Free energy of a lattice gas with plaquette interactions

Each site of the infinite square lattice is empty (0) or occupied (1). Every 2×2 block has Boltzmann weight 1 with no particle or three particles; 2 with just a diagonal pair; and is otherwise forbidden. Bound κ = lim Z^(1/N), where Z sums these weights on a rectangle of N sites with free boundaries. The free energy per site is −kT ln κ.

Bounds are rounded outwards (lower ones down, upper ones up), and the gaps between them come from the printed numbers.

Let λₙ and μₙ be the growth factors of Z per row on an open strip and on a cylinder, with rows of n sites. Building Z column by column instead uses a matrix S that is symmetric, because the weights are mirror symmetric. Rayleigh's principle for S, with half of a strip as trial vector, gives κ^(n−m) ≥ λₙ/λₘ for odd m < n, and tr Sⁿ gives κⁿ ≤ μₙ for even n (Calkin–Wilf).

Each growth factor is the top eigenvalue of a transfer matrix T. Rows equivalent under spatial symmetry form one class. Entry (i, j) sums the weights of all rows of class j that can follow one of class i. Rows that are forbidden, or that nothing can follow, are left out.

Strip of 1, on 0, 1: T = [1 1; 1 1], so λ₁ = 2.
Strip of 2, on 00, 01, 11: T = [1 0 0; 0 2 1; 0 2 0] has the characteristic factor x² − 2x − 2, so λ₂ = 1 + √3 ≈ 2.7321.
Cylinder of 2, joined both ways round, on 00, 01, 11: T = [1 0 0; 0 4 1; 0 2 0] has the characteristic factor x² − 4x − 2, so μ₂ = 2 + √6 ≈ 4.4495.
Strip of 3, on 000, 010, 011, 101, 111: T = [1 0 0 0 0; 0 0 0 4 1; 0 0 1 2 0; 0 4 4 0 1; 0 1 0 1 0] has the characteristic factor x³ − 26x − 16, so λ₃ ≈ 5.3826.
Cylinder of 3, on 000, 011: T = [1 0; 0 4], so μ₃ = 4.
Strip of 4, on 0000, 0101, 0110, 0111, 1011, 1111: T = [1 0 0 0 0 0; 0 8 0 2 4 1; 0 0 0 0 4 0; 0 2 0 0 1 0; 0 4 2 1 2 0; 0 2 0 0 0 0] has the characteristic factor x⁴ − 10x³ − 15x² + 68x + 50, so λ₄ ≈ 10.767.
Cylinder of 4, on 0000, 0101, 0111, 1111: T = [1 0 0 0; 0 16 8 1; 0 4 1 0; 0 2 0 0] has the characteristic factor x³ − 17x² − 18x + 2, so μ₄ ≈ 17.994.
Strip of 5, on 00000, 01010, 01011, 01101, 01110, 01111, 10101, 10111, 11011, 11111: T = [1 0 0 0 0 0 0 0 0 0; 0 0 0 0 0 0 16 8 0 1; 0 0 0 4 0 1 8 2 0 0; 0 0 4 4 0 0 0 2 2 0; 0 0 0 0 0 0 4 0 1 0; 0 0 1 0 0 0 2 0 0 0; 0 16 16 0 4 4 0 0 4 1; 0 4 2 2 0 0 0 1 0 0; 0 0 0 4 1 0 4 0 0 0; 0 1 0 0 0 0 1 0 0 0], so λ₅ ≈ 21.842.
Strip of 6, on 000000, 010101, 010110, 010111, 011011, 011101, 011110, 011111, 101011, 101101, 101111, 110111, 111111: T = [1 0 0 0 0 0 0 0 0 0 0 0 0; 0 32 0 8 0 8 0 2 16 0 4 4 1; 0 0 0 0 0 0 0 0 8 8 2 2 0; 0 8 0 2 0 0 0 0 0 4 1 0 0; 0 0 0 0 2 2 0 0 4 4 0 0 0; 0 8 0 0 2 0 0 0 4 0 0 1 0; 0 0 0 0 0 0 0 0 4 0 0 0 0; 0 2 0 0 0 0 0 0 1 0 0 0 0; 0 16 8 0 4 4 2 1 8 0 2 0 0; 0 0 16 8 8 0 0 0 0 0 0 4 0; 0 4 2 1 0 0 0 0 2 0 0 0 0; 0 4 2 0 0 1 0 0 0 2 0 0 0; 0 2 0 0 0 0 0 0 0 0 0 0 0], so λ₆ ≈ 44.607.
Cylinder of 6, on 000000, 010101, 010111, 011011, 011111, 111111: T = [1 0 0 0 0 0; 0 64 48 0 12 1; 0 16 4 4 1 0; 0 0 8 8 0 0; 0 4 1 0 0 0; 0 2 0 0 0 0] has the characteristic factor x⁵ − 76x⁴ − 51x³ + 6432x² + 2562x − 16, so μ₆ ≈ 75.542.
Cylinder of 8, on 00000000, 01010101, 01010111, 01011011, 01011111, 01101111, 01110111, 01111111, 11111111: T = [1 0 0 0 0 0 0 0 0; 0 256 256 0 64 0 32 16 1; 0 64 32 16 4 8 0 1 0; 0 0 16 48 4 8 4 0 0; 0 16 4 4 1 0 0 0 0; 0 0 8 8 0 0 0 0 0; 0 16 0 8 0 0 1 0 0; 0 4 1 0 0 0 0 0 0; 0 2 0 0 0 0 0 0 0], so μ₈ ≈ 318.84.

Each eigenvalue lies between a Rayleigh quotient and the largest ratio (Tv)ᵢ/vᵢ of a positive vector (Collatz–Wielandt), and what follows uses those enclosures unrounded, or the exact values. The table skips some odd n, takes the best m, and gives the least gap so far in ln κ over the estimated entropy, Δ ≈ 0.095 per site.
n | m | κ ≥ | κ ≤ | gap/Δ | time
2 | 1 | 1.3660 | 2.1094 | 457% | <0.01 s
3 | 1 | 1.6405 | – | 265% | <0.01 s
4 | 3 | 2.0002 | 2.0596 | 31% | <0.01 s
5 | 3 | 2.0143 | – | 23% | <0.01 s
6 | 5 | 2.0422 | 2.0561 | 7.1% | <0.01 s
8 | 7 | 2.0525 | 2.0557 | 1.6% | <0.01 s
10 | 9 | 2.05492 | 2.05558 | 0.34% | <0.01 s
12 | 11 | 2.05542 | 2.05558 | 0.082% | 0.02 s
14 | 13 | 2.055539 | 2.055570 | 0.016% | 0.1 s
16 | 15 | 2.0555625 | 2.0555691 | 0.0034% | 0.6 s

Parity matters here: μ₃^(1/3) = 1.587 is below κ. The trial vector may also weight the states 0, 1 along each side of the strip: (3, 4) lifts √(λ₃/λ₁) from 1.6405 to 1.6624, and (30, 7) lifts √(λ₅/λ₃) from 2.0143 to 2.0387.

Altogether 0.7205495 ≤ ln κ ≤ 0.7205528. With all weights raised to the powers 1 ∓ 0.005, μ₁₆ gives κ ≤ 2.0491527 and κ ≤ 2.0620132. As ln κ is convex in that power, chords to κ ≥ 2.0555625 bound its slope, the mean log weight per site: 0.6246 ≤ ⟨ln w⟩ ≤ 0.6267. So the entropy has 0.0938 ≤ ln κ − ⟨ln w⟩ ≤ 0.0960.